²⁶Al in the p1/2–s1/2–d5/2 shell model with a contact force

²⁶Al is modelled as seven protons and seven neutrons outside an inert ¹²C core, in the finite basis of the orbits 0p1/2, 1s1/2 and 0d5/2 at ε = 0, 3.1 and 3.9 MeV. They interact only through the contact force −C b³ δ(r₁ − r₂), for oscillator orbitals of length b, with C = 120 MeV for pairs of isospin 0 and 80 MeV for isospin 1. Bound the ground-state energy E, the lowest of 1,888 levels.

Bounds are rounded outwards (lower ones down, upper ones up). Gaps come from the printed numbers.

Diagonal elements of the interaction V, in MeV:
p1/2–p1/2, J = 0, 1: −2.12, −3.17
p1/2–s1/2, J = 0, 1: −3.49, −2.33 (T = 0) and 0, −0.78 (T = 1)
p1/2–d5/2, J = 2, 3: −4.44, −2.54 (T = 0) and 0, −1.27 (T = 1)
s1/2–s1/2, J = 0, 1: −3.25, −4.88
s1/2–d5/2, J = 2, 3: −0.95, −2.38 (T = 0) and −0.95, 0 (T = 1)
d5/2–d5/2, J = 0…5: −4.00, −3.26, −0.91, −1.83, −0.38, −2.86
Between J = 0 pairs in p1/2, s1/2, d5/2, V ≈ [−2.12, −1.16, −2.57; −1.16, −3.25, −1.37; −2.57, −1.37, −4.00].

Average over all determinants of protons (p1/2)² (s1/2)² (d5/2)³, neutrons (p1/2)² (s1/2)² (d5/2)³. Pair counts times means of the unrounded V, isospin 0 then 1, are 3·(−3.175) + 3·(−2.116) for p1/2–p1/2, 4·(−2.619) + 12·(−0.582) for p1/2–s1/2, 6·(−3.333) + 18·(−0.741) for p1/2–d5/2, 3·(−4.881) + 3·(−3.254) for s1/2–s1/2, 6·(−1.786) + 18·(−0.397) for s1/2–d5/2 and 5.25·(−2.571) + 9.75·(−0.800) for d5/2–d5/2. With Σε = 35.8, this centroid gives E ≤ −94.43.

H is the sum over 91 pairs of V + (ε₁ + ε₂)/13, whose lowest eigenvalues, with their (J, T), are at least −6.319 (0⁺, 1), −6.028 (1⁺, 0), −4.145 (2⁻, 0), −3.340 (1⁺, 0), −3.254 (0⁻, 0), −2.969 (3⁺, 0) and −2.258 (5⁺, 0). So E ≥ 91·(−6.319) ≥ −575.03. By Yang's bound one pair state holds at most 14·8/(2·20) = 14/5 pairs, so filling the multiplets gives E ≥ (42/5)·(−6.319) + (42/5)·(−6.028) + 14·(−4.145) + (42/5)·(−3.340) + (14/5)·(−3.254) + (98/5)·(−2.969) + (147/5)·(−2.258) ≥ −323.49.

Minimizing ⟨H⟩ over two-body density matrices that obey necessary conditions gives a lower bound. Coupled to good angular momentum, the matrix has 30 entries. D, Q and G require ⟨O†O⟩ ≥ 0 for O = aa, a†a† and a†a, and T1 and T2 require ⟨O†O + OO†⟩ ≥ 0 for a†a†a† and a†a†a, in blocks labelled by the rank, parity and isospin of O. Where a row's optimum clearly violates a block not yet imposed, one is named.
conditions | blocks, largest size | E ≥ | gap | violated eigenvalue | time
D | 16, 3 | −574.98 | 4804% | G(1⁺, 0): −13 | 20 ms
DQ | 32, 3 | −160.12 | 570% | G(1⁺, 0): −1.4 | 30 ms
DG | 36, 3 | −118.34 | 144% | Q(3⁺, 0): −0.27 | 40 ms
DQG | 52, 3 | −112.71 | 87% | T2(3/2⁺, 1/2): −0.12 | 60 ms
+T1 | 75, 8 | −112.71 | 87% | T2(3/2⁺, 1/2): −0.12 | 0.1 s
+T2 | 102, 24 | −108.68 | 45% | – | 0.3 s
From above, Hartree–Fock (0.2 s) gives −99.65 and diagonalization in the better parity sector (948 states, 0.1 s) gives −104.23. So −108.68 ≤ E ≤ −104.23 MeV, with the lower bound from the +T2 row, whose own certificate isn't printed. Gaps to that upper bound are shares of 9.80 MeV, the trial state's gain below the centroid.

In the trial state, the DQG certificate's squares make up its gap of 8.48 MeV (G 84%, Q 16%). Of its 20 G blocks, these matter most. Listed, from unrounded values, are the lowest eigenvalue at the DQ optimum, the MeV lost if the block is dropped, its squares' value in the trial state, and the main transitions in its leading square.
block | eigenvalue | loss | value | transitions
(0⁺, 1) | 0.50 | 15 | 3.43 | 51% d5/2→d5/2, 34% p1/2→p1/2, 15% s1/2→s1/2
(1⁺, 0) | −1.38 | 4.5 | 0.06 | 99% d5/2→d5/2
(3⁺, 0) | −1.38 | 2.6 | 0.38 | 86% d5/2→d5/2, 9% d5/2→s1/2, 5% s1/2→d5/2
(2⁺, 0) | −1.23 | 1.7 | 0.52 | 60% d5/2→s1/2, 40% s1/2→d5/2
(1⁺, 1) | −0.23 | 1.0 | 1.66 | 51% s1/2→s1/2, 26% d5/2→d5/2, 23% p1/2→p1/2
(3⁻, 0) | −1.01 | 0.76 | 0.25 | 86% d5/2→p1/2, 14% p1/2→d5/2
(1⁻, 0) | −0.90 | 0.19 | 0.07 | 86% s1/2→p1/2, 14% p1/2→s1/2
(2⁻, 0) | −1.01 | 0.12 | 0.08 | 94% d5/2→p1/2, 6% p1/2→d5/2

The orbits' occupations (uncertified), and the number of pairs in the fullest J = 0 isotriplet, with I the total spin:
optimum | p1/2 | s1/2 | d5/2 | pairs | ⟨I²⟩
DQ | 3.24 | 2.91 | 7.85 | 16.13 | −150.9
DQG | 3.80 | 2.96 | 7.24 | 3.78 | 0.0
+T1 | 3.80 | 2.96 | 7.24 | 3.78 | 0.0
+T2 | 3.82 | 3.55 | 6.63 | 3.44 | 0.2
Hartree–Fock | 4.00 | 3.74 | 6.26 | 3.00 | 22.3
diagonalization | 3.86 | 3.58 | 6.56 | 3.27 | 0.0

The lowest level of each of these spins, with the same H, has these two lower bounds and upper bound:
I | DQG | +T2 | E ≤
0 | −112.71 | −108.28 | −104.23
1 | −112.53 | −108.51 | −102.48
2 | −112.13 | −107.99 | −101.36
3 | −111.50 | −107.16 | −102.23
4 | −110.60 | −106.01 | −100.77
5 | −109.42 | −104.53 | −101.75
6 | −107.95 | −102.67 | −97.41
These figures can't order I = 1, 2, 3, 4 or 5 against I = 0. Above the I = 0 level, I = 6 lies at 1.56 to 10.87 MeV.